Ground-state phase diagram of the Ising model on the three-layer fcc(100) film

The infinite three-layer fcc(100) film consists of the integer points (x, y, z) with x + y + z even and z = 0, 2 (type A) or 1 (type B), with metric R² = x² + y² + z². Each site has a spin σ = ±1, and H = Σ J σᵢσⱼ, counting each pair once, with couplings labelled by symmetry class.

class | R² | example | pairs per site
1 | 2 | (0,0,0) to (1,0,1), A–B | 8/3
1′ | 2 | (0,0,0) to (1,1,0), A–A | 4/3
1″ | 2 | (1,0,1) to (0,1,1), B–B | 2/3
3 | 6 | (0,0,0) to (2,1,1), A–B | 16/3

Bound the ground-state energy per site, E₀, for all real J₁, J₁′, J₁″ and J₃.

With spatial averages C = ⟨σᵢσⱼ⟩, the energy per site is E = (8/3)J₁C₁ + (4/3)J₁′C₁′ + (2/3)J₁″C₁″ + (16/3)J₃C₃. An inequality that holds in every state of a small cluster can be averaged over all the cluster's symmetry images. That makes it a linear constraint on these moments in any configuration, periodic or not. Below, a, b, c, … are the values on a cluster's sites, in order, and brackets give the classes of their pairs.

On the equilateral triangle a (0,0,0), b (1,0,1), c (0,1,1) [ab, ac in class 1; bc in 1″], ⟨(b+c−a)²⟩ = 3 − 4C₁ + 2C₁″ ≥ 1, as the sum is odd, so L₁ = 1 − 2C₁ + C₁″ ≥ 0.
On the equilateral triangle a (0,0,0), b (1,1,0), c (1,0,1) [ac, bc in 1; ab in 1′], (a+b−c)² ≥ 1 gives L₂ = 1 − 2C₁ + C₁′ ≥ 0.
On (0,0,0), (1,1,0), (−1,0,1) [ac in 1; ab in 1′; bc in 3], (b+c−a)² ≥ 1 gives L₃ = 1 − C₁ − C₁′ + C₃ ≥ 0.
On (0,0,0), (1,0,1), (2,1,1) [ab in 1; bc in 1″; ac in 3], (a−b+c)² ≥ 1 gives L₄ = 1 − C₁ − C₁″ + C₃ ≥ 0.
On (0,0,0), (2,1,1), (1,2,1) [bc in 1″; ab, ac in 3], (b+c−a)² ≥ 1 gives L₅ = 1 + C₁″ − 2C₃ ≥ 0.
On the sites of L₅, (a+b+c)² ≥ 1 gives L₆ = 1 + C₁″ + 2C₃ ≥ 0.
On (2,0,0), (1,1,0), (0,−1,1) [ab in 1′; ac, bc in 3], (a+b−c)² ≥ 1 gives L₇ = 1 + C₁′ − 2C₃ ≥ 0.
On the sites of L₇, (a+b+c)² ≥ 1 gives L₈ = 1 + C₁′ + 2C₃ ≥ 0.
On the sites of L₃, (a−b+c)² ≥ 1 gives L₉ = 1 + C₁ − C₁′ − C₃ ≥ 0.
On the sites of L₄, (a+b−c)² ≥ 1 gives L₁₀ = 1 + C₁ − C₁″ − C₃ ≥ 0.
On the sites of L₁, (a+b+c)² ≥ 1 gives L₁₁ = 1 + 2C₁ + C₁″ ≥ 0.
On the sites of L₂, (a+b+c)² ≥ 1 gives L₁₂ = 1 + 2C₁ + C₁′ ≥ 0.

These enclose a polytope with 7 vertices. As E is linear, its least value at a vertex bounds E₀ from below.

vertex | k with Lₖ = 0 | C₁ | C₁′ | C₁″ | C₃ | E
I | 1, 2, 3, 4, 5, 7, 9, 10 | 1 | 1 | 1 | 1 | (8J₁ + 4J₁′ + 2J₁″ + 16J₃)/3
II | 3, 4, 6, 8, 9, 10, 11, 12 | −1 | 1 | 1 | −1 | (4J₁′ + 2J₁″ − 8J₁ − 16J₃)/3
III | 1, 3, 5, 6, 9, 11 | 0 | 1 | −1 | 0 | (4J₁′ − 2J₁″)/3
IV | 2, 4, 7, 8, 10, 12 | 0 | −1 | 1 | 0 | (2J₁″ − 4J₁′)/3
V | 1, 2, 5, 6, 7, 8, 11, 12 | 0 | −1 | −1 | 0 | (−4J₁′ − 2J₁″)/3
VI | 1, 2, 3, 4, 6, 8 | 1/2 | 0 | 0 | −1/2 | (4J₁ − 8J₃)/3
VII | 5, 7, 9, 10, 11, 12 | −1/2 | 0 | 0 | 1/2 | (8J₃ − 4J₁)/3

Periodic structures realize these:
I: σ = +1 everywhere.
II: σ = −1 on type A and σ = +1 on type B.
III: σ = −1 only where 2x + z ≡ 1 mod 4 (6-site cell).
IV: σ = +1 only at (0,0,0), (0,0,2), with periods (2,0,0), (0,2,0) (6-site cell).
V: σ = −1 only where 2x + z ≡ 0, 3 mod 4 (6-site cell).
VI: σ = −1 only where y ≡ 0, 1 mod 4 (12-site cell).
VII: σ = −1 only where 2x + y ≡ 0, 1 mod 4 (12-site cell).

As all 7 are realized, the bound is always exact. A realized vertex is a ground state wherever no adjacent vertex (in brackets) is lower, for example:
V: 2J₁ + 2J₁′ + J₁″ + 4J₃ ≥ 0 (I), 2J₁′ + J₁″ ≥ 2J₁ + 4J₃ (II), J₁′ ≥ 0 (III), J₁″ ≥ 0 (IV), 2J₁ + 2J₁′ + J₁″ ≥ 4J₃ (VI), 2J₁′ + J₁″ + 4J₃ ≥ 2J₁ (VII).
VI: 2J₁ + 2J₁′ + J₁″ + 12J₃ ≥ 0 (I), 2J₁′ + J₁″ ≥ 6J₁ + 4J₃ (II), 2J₁′ + 4J₃ ≥ 2J₁ + J₁″ (III), J₁″ + 4J₃ ≥ 2J₁ + 2J₁′ (IV), 4J₃ ≥ 2J₁ + 2J₁′ + J₁″ (V).
VII: 6J₁ + 2J₁′ + J₁″ + 4J₃ ≥ 0 (I), 2J₁′ + J₁″ ≥ 2J₁ + 12J₃ (II), 2J₁ + 2J₁′ ≥ J₁″ + 4J₃ (III), 2J₁ + J₁″ ≥ 2J₁′ + 4J₃ (IV), 2J₁ ≥ 2J₁′ + J₁″ + 4J₃ (V).

The last table starts from the box in which each moment has its own range, and admits the Lₖ by cluster size. It counts the region's vertices and those that a structure realizes. The searches whose results were kept took 0.9 s.

inequalities | vertices | realized | relative volume
none | 16 | 2 | 12.0
up to 3 sites | 7 | 7 | 1.00